Temple and Schur bounds for Cu₂NiCr as an open chain of 4

Sites 1, 4 are Cu²⁺ (s = 1/2); site 2 is Ni²⁺ (s = 1); site 3 is Cr³⁺ (s = 3/2). H = Σ J Sᵢ·Sⱼ over 3 bonds (model values, cm⁻¹):
J = 40 on 1–2
J = 16 on 2–3
J = −10 on 3–4
Bound E(S), the lowest energy of total spin S, and find the ground state's spin.

Bounds are rounded outwards (lower ones down, upper ones up), and the squared elements w and the terms of Schur's sum are rounded up. Errors and differences come from the printed numbers.

With S(…) summing spins, H is H₀ = 16 S(1,3)·S₂ − 10 S(1,2,3)·S₄ plus V = 24 S₁·S₂ + 10 S₁·S₄ + 10 S₂·S₄. If S(1,3) and S(1,2,3) have spins a and b, H₀ has Kambe's levels ε = −8 a(a+1) + 13 b(b+1) − 5 S(S+1) − 12.25. Piece by piece,
  5 S(1,2,4)² ≥ 0
  14 S₁·S₂ ≥ −14×(1/2)×(1 + 1) = −14
Pairs in several pieces get their full J: 14 + 10 = 24 on 1–2. Subtract the squares' s(s+1) terms, 10×0.75 + 5×2 = 17.5. So V ≥ −14 − 17.5 = −31.5.

By Weyl, a sector's nth level is at least its nth ε − 31.5; ρ is this bound for n = 2. Its first Kambe state has ⟨H⟩ = η ≥ E, where each bond of V adds J × projection factors × the dot product of the groups it joins. V's squared elements w to other states follow from 6j symbols, and only nonzero ones are listed. Temple gives E ≥ η − Σw/(ρ − η) if η < ρ. The Schur complement gives E ≥ L if L < ρ and Σ w/(ε − 31.5 − L) ≤ η − L.

S = 3/2, 4 multiplets: (a, b) = (2, 1) at ε = −53, (1, 1) at −21, (2, 2) at −1, (1, 2) at 31.
  η = −53 + 24×(1/4)×(−3) + 10×(3/8)×(1/2) + 10×(−1/2)×(1/2) = −71.625, and ρ = −52.5.
  To (1, 1) at −21: w = (4×24 + 10)²×5/256 < 219.5
  To (2, 2) at −1: w = (10 − 4×10)²×9/256 < 31.65
  To (1, 2) at 31: w = 10²×1/256 < 0.3907
  Temple: E ≥ −71.625 − 251.5407/19.125 ≥ −84.78, worse than Weyl's −84.5.
  Schur: L = −80.22 works, as 219.5/27.72 + 31.65/47.72 + 0.3907/79.72 ≤ 7.919 + 0.664 + 0.005 = 8.588 ≤ 8.595.

S = 1/2, 3 multiplets: (a, b) = (2, 1) at ε = −38, (1, 0) at −32, (1, 1) at −6.
  η = −38 + 24×(1/4)×(−3) + 10×(3/8)×(−1) + 10×(−1/2)×(−1) = −54.75, and ρ = −63.5.
  To (1, 0) at −32: w = 10²×5/32 = 15.625
  To (1, 1) at −6: w = (2×24 − 10)²×5/64 < 112.9
  Temple fails, as η ≥ ρ.
  Schur: L = −65.74 works, as 15.625/2.24 + 112.9/28.24 ≤ 6.976 + 3.998 = 10.974 ≤ 10.99.

S = 5/2, 3 multiplets: (a, b) = (2, 2) at ε = −26, (1, 2) at 6, (2, 3) at 52.
  η = −26 + 24×(1/4)×(−1) + 10×(5/24) + 10×(1/6) = −28.25, and ρ = −25.5.
  To (1, 2) at 6: w = (6×24 + 10)²×1/64 < 370.6
  To (2, 3) at 52: w = (10 − 4×10)²×7/288 = 21.875
  Temple: E ≥ −28.25 − 392.475/2.75 ≥ −170.97, worse than Weyl's −57.5.
  Schur: L = −46.36 works, as 370.6/20.86 + 21.875/66.86 ≤ 17.767 + 0.328 = 18.095 ≤ 18.11.

Diagonalization certifies −75.611 ≤ E(3/2) ≤ −75.610. Errors from that upper end, relative to η − E ≈ −71.625 + 75.61 = 3.985, with Schur and Ritz keeping the lowest Kambe states exactly:
  Weyl: ≥ −84.5 (223%)
  Temple: ≥ −84.78 (230%)
  1 state: ≥ −80.22 (116%), ≤ −71.625 (100%)
  2 states: ≥ −75.699 (2.2%), ≤ −75.16 (11%)
  3 states: ≥ −75.645 (0.88%), ≤ −75.48 (3.3%)
Second-order perturbation theory, −71.625 − 219.5/32 − 31.65/52 − 0.3907/84 ≈ −79.10, is too low by 88% of η − E.

For other spins Weyl gives E(7/2) ≥ −14.5 from (2, 3). So S = 3/2 is lowest, by between −65.74 + 75.61 = 9.87 and −54.75 + 75.611 = 20.861 cm⁻¹.